A particle in an octomino

· A · ·
B C D E
F G · ·
H · · ·

A to H are unit squares. Bound the lowest eigenvalue λ of the continuum −∇² in the lettered region, with ψ = 0 on its walls. Which shared edges matter most to the lower bound?

Bounds are rounded outwards (lower ones down, upper ones up). Gaps, losses and percentages come from the printed bounds.

Enlarging the region lowers λ, so the enclosing 4×4 box gives λ ≥ π²(1/16 + 1/16) ≥ 1.233. Rounding it into a disc of the same area 8 also lowers it (Faber–Krahn), so λ ≥ 2.4048²π/8 ≥ 2.271. Along a wall-to-wall chord of length ℓ, the kinetic energy is at least π²/ℓ² per unit probability. Summed over the axis-parallel chords through a point, 1/ℓ² is 1/16 + 1/9 = 25/144 in B and C; 1/9 + 1/4 = 13/36 in F and G; 1/16 + 1 = 17/16 in D and E; 1/9 + 1 = 10/9 in A and H. So λ ≥ 25π²/144 ≥ 1.713.

The inscribed 2×2 rectangle BCFG gives λ ≤ π²/2 ≤ 4.935. A better trial state mixes the normalized ground states of four rectangles, each extended by zero: u₁ on BCFG (2×2, level 4.935), u₂ on BCDE (4×1, level 10.49), u₃ on ACG (1×3, level 10.97) and u₄ on BFH (1×3, level 10.97). Where they overlap, (∫uᵢuⱼ, ∫∇uᵢ·∇uⱼ) is (0.360, 1.12) for u₁u₂; (0.486, 1.74) for u₁u₃ and u₁u₄; (0.415, 0.712) for u₂u₃; (0.0859, 0.148) for u₂u₄. These are rounded to the safe side, and ψ = 20u₁ + 3u₂ + 2u₃ + 2u₄ has ∫ψ² ≥ 543.9708 and ∫|∇ψ|² ≤ 2579.29, so λ ≤ 4.742.

Hersch's method gives each shared edge its own number p, and adds p∫ψ² over that edge to the energy on one side and −p∫ψ² on the other, which changes nothing in total. Each square then separates into intervals with these Robin coefficients at their ends (∞ at walls), and λ is at least the lowest square's level. The table gives each interval's two coefficients and its ground state, with rounded constants and coordinates measured within the square, and adds up the exact levels, each rounded down.

square | x ends: ground state | y ends: ground state | level ≥
A | (∞, ∞): sin(πx) | (−2.5, ∞): sinh(2.46(1−y)) | 9.86 − 6.08 = 3.78
B | (∞, −0.5): sin(1.17x) | (0.1, ∞): sin(1.63(1−y)) | 1.35 + 2.66 = 4.01
C | (0.5, 2.4): sin(1.39(1−x) + 0.53) | (0.4, 2.5): sin(1.36(1−y) + 0.50) | 1.93 + 1.84 = 3.77
D | (−2.4, 2.5): sinh(2.40(1−x) + 1.9) | (∞, ∞): sin(πy) | −5.76 + 9.86 = 4.10
E | (−2.5, ∞): sinh(2.46(1−x)) | (∞, ∞): sin(πy) | −6.08 + 9.86 = 3.78
F | (∞, 0.1): sin(1.63x) | (2.5, −0.1): sin(1.07y + 0.41) | 2.66 + 1.15 = 3.81
G | (−0.1, ∞): sin(1.50(1−x)) | (∞, −0.4): sin(1.26y) | 2.26 + 1.59 = 3.85
H | (∞, ∞): sin(πx) | (∞, −2.5): sinh(2.46y) | 9.86 − 6.08 = 3.78

Hence λ ≥ 3.77, set by C. Subdividing tightens this. Each row below uses the optimal p on its grid for the lower bound, and Rayleigh–Ritz with piecewise biquadratic functions for the upper one. Graded parts grow as 1:3:5:… from both ends.

parts per side | numbers p | functions | lower | upper | gap/upper | time
1 | 8 | 17 | 3.85 | 4.29 | 10% | 7 ms
2 equal | 48 | 97 | 3.96 | 4.23 | 6.4% | 10 ms
4 equal | 224 | 449 | 4.07 | 4.21 | 3.3% | 30 ms
8 equal | 960 | 1921 | 4.136 | 4.194 | 1.4% | 0.1 s
8 graded | 960 | 1921 | 4.161 | 4.189 | 0.67% | 0.1 s
16 graded | 3968 | 7937 | 4.1800 | 4.1880 | 0.19% | 0.5 s

The certificate's 3.77 closes 78% of the gap between Faber–Krahn's 2.271 and the upper bound 4.1880.

The undivided squares give 3.853 with optimal p. Here one edge at a time is held at p = 0, a plain Neumann cut, and the others are re-optimized.

edge | size of its best p | λ ≥ | loss
C–D | 2.45 | 3.120 | 0.733
A–C | 2.49 | 3.138 | 0.715
F–H | 2.49 | 3.514 | 0.339
B–C | 0.55 | 3.649 | 0.204
C–G | 0.40 | 3.717 | 0.136
F–G | 0.10 | 3.845 | 0.008
D–E | 2.49 | 3.848 | 0.005
B–F | 0.07 | 3.850 | 0.003